Anticommuting sets for the transverse-field Ising model on a star with four arms

Each site has a spin ½ with Pauli matrices X, Y, Z, and a string is a product of these. Enclose the lowest eigenvalue E₀ of
  (a) H = −3Z₁Z₂ − 3Z₁Z₃ − 3Z₁Z₄ − 3Z₁Z₅ − 4X₁ − 2X₂ − 2X₃ − 2X₄ − 2X₅
  (b) H = Z₁Z₂ + Z₁Z₃ + Z₁Z₄ + Z₁Z₅ − 4X₁ − 3X₂ − 3X₃ − X₄ − 3X₅

Bounds are rounded outwards (lower ones down, upper ones up). Percentages come from the rounded numbers as printed.

(a) Giving each term its own lowest eigenvalue, E₀ ≥ −24. These terms anticommute:
  Z₁Z₂ with X₁, X₂
  Z₁Z₃ with X₁, X₃
  Z₁Z₄ with X₁, X₄
  Z₁Z₅ with X₁, X₅
A sum Σ aP of mutually anticommuting strings squares to Σ a², so it is at least −√(Σ a²). Splitting the terms into such groups,
  −4X₁ − 3Z₁Z₂ ≥ −√(16 + 9) = −5
  −2X₃ − 3Z₁Z₃ ≥ −√(4 + 9) = −√13
  −2X₄ − 3Z₁Z₄ ≥ −√(4 + 9) = −√13
  −2X₅ − 3Z₁Z₅ ≥ −√(4 + 9) = −√13
  −2X₂ ≥ −2
and E₀ ≥ −7 − 3√13 ≥ −17.8167.

Putting a = ⟨P⟩ gives Σ⟨P⟩² ≤ 1 on any such set. These inequalities can be added with weights, even where the sets overlap. The weighted sets
  1 × {Z₁Z₂, X₁}
  2 × {Z₁Z₂, X₂}
  1 × {Z₁Z₃, X₁}
  2 × {Z₁Z₃, X₃}
  1 × {Z₁Z₄, X₁}
  2 × {Z₁Z₄, X₄}
  1 × {Z₁Z₅, X₁}
  2 × {Z₁Z₅, X₅}
add up to 3⟨Z₁Z₂⟩² + 3⟨Z₁Z₃⟩² + 3⟨Z₁Z₄⟩² + 3⟨Z₁Z₅⟩² + 4⟨X₁⟩² + 2⟨X₂⟩² + 2⟨X₃⟩² + 2⟨X₄⟩² + 2⟨X₅⟩² ≤ 12. By Cauchy–Schwarz, with each squared coupling divided by its coefficient in that sum,
  ⟨H⟩² ≤ 12·(9/3 + 9/3 + 9/3 + 9/3 + 16/4 + 4/2 + 4/2 + 4/2 + 4/2) = 288,
so E₀ ≥ −12√2 ≥ −16.9706.

For an upper bound, take these blocks side by side (unnormalized, with Z = 1 on ↑):
  5|↑⟩ + |↓⟩ on site 1, with ⟨X₁⟩ = 5/13, ⟨Z₁⟩ = 12/13
  3|↑⟩ + |↓⟩ on site 2, with ⟨X₂⟩ = 3/5, ⟨Z₂⟩ = 4/5
  3|↑⟩ + |↓⟩ on site 3, with ⟨X₃⟩ = 3/5, ⟨Z₃⟩ = 4/5
  3|↑⟩ + |↓⟩ on site 4, with ⟨X₄⟩ = 3/5, ⟨Z₄⟩ = 4/5
  3|↑⟩ + |↓⟩ on site 5, with ⟨X₅⟩ = 3/5, ⟨Z₅⟩ = 4/5
A term's mean is the product of its parts' means in the blocks. This gives ⟨H⟩ = −3·(12/13)·(4/5) − 3·(12/13)·(4/5) − 3·(12/13)·(4/5) − 3·(12/13)·(4/5) − 4·(5/13) − 2·(3/5) − 2·(3/5) − 2·(3/5) − 2·(3/5) = −76/5 = −15.2.

Hence −16.9706 ≤ E₀ ≤ −15.2, a gap of 12% of the trial energy's depth below the spectrum's mean (at 0). Numerically (uncertified) E₀ ≈ −15.6724, so the lower bound has 73% of the slack. In the numerical ground state the sets have Σ⟨P⟩² ≈ 0.70, 0.94, 0.70, 0.94, 0.70, 0.94, 0.70, 0.94. Equality in the bound would need, among other things, ⟨X₁⟩ ≈ 0.71, ⟨Z₁Z₂⟩ ≈ 0.71 and ⟨Z₁Z₃⟩ ≈ 0.71, where that state has 0.51, 0.66 and 0.66.

(b) Term by term, E₀ ≥ −18. Grouping the terms,
  −4X₁ + Z₁Z₄ ≥ −√(16 + 1) = −√17
  −3X₂ + Z₁Z₂ ≥ −√(9 + 1) = −√10
  −3X₃ + Z₁Z₃ ≥ −√(9 + 1) = −√10
  −3X₅ + Z₁Z₅ ≥ −√(9 + 1) = −√10
  −X₄ ≥ −1
and E₀ ≥ −1 − 3√10 − √17 ≥ −14.6100.

The weighted sets
  1 × {Z₁Z₂, X₁}
  6 × {Z₁Z₂, X₂}
  1 × {Z₁Z₃, X₁}
  6 × {Z₁Z₃, X₃}
  5 × {Z₁Z₄, X₁}
  2 × {Z₁Z₄, X₄}
  1 × {Z₁Z₅, X₁}
  6 × {Z₁Z₅, X₅}
add up to 7⟨Z₁Z₂⟩² + 7⟨Z₁Z₃⟩² + 7⟨Z₁Z₄⟩² + 7⟨Z₁Z₅⟩² + 8⟨X₁⟩² + 6⟨X₂⟩² + 6⟨X₃⟩² + 2⟨X₄⟩² + 6⟨X₅⟩² ≤ 28. By Cauchy–Schwarz,
  ⟨H⟩² ≤ 28·(1/7 + 1/7 + 1/7 + 1/7 + 16/8 + 9/6 + 9/6 + 1/2 + 9/6) = 212,
so E₀ ≥ −2√53 ≥ −14.5603.

For an upper bound, take these blocks side by side:
  5|↑↑↑⟩ + 6|↑↑↓⟩ + 6|↑↓↑⟩ + 7|↑↓↓⟩ + 7|↓↑↑⟩ + 6|↓↑↓⟩ + 6|↓↓↑⟩ + 5|↓↓↓⟩ on sites 1, 3 and 4, with ⟨X₁⟩ = 71/73, ⟨Z₁⟩ = 0, ⟨X₃⟩ = ⟨X₄⟩ = 72/73, ⟨Z₁Z₃⟩ = ⟨Z₁Z₄⟩ = −12/73
  |↑⟩ + |↓⟩ on site 2, with ⟨X₂⟩ = 1, ⟨Z₂⟩ = 0
  |↑⟩ + |↓⟩ on site 5, with ⟨X₅⟩ = 1, ⟨Z₅⟩ = 0
This gives ⟨H⟩ = −12/73 − 12/73 − 4·(71/73) − 3 − 3·(72/73) − 72/73 − 3 = −1034/73 ≤ −14.1643.

Hence −14.5603 ≤ E₀ ≤ −14.1643, a gap of 2.8% of the trial energy's depth below the spectrum's mean (at 0). Numerically E₀ ≈ −14.3223, so the lower bound has 60% of the slack. In the ground state the sets have Σ⟨P⟩² ≈ 0.92, 1.00, 0.92, 1.00, 0.94, 1.00, 0.92, 1.00. Equality in the bound would need, among other things, ⟨Z₁Z₂⟩ ≈ −0.27, ⟨Z₁Z₃⟩ ≈ −0.27 and ⟨Z₁Z₅⟩ ≈ −0.27, where that state has −0.15, −0.15 and −0.15.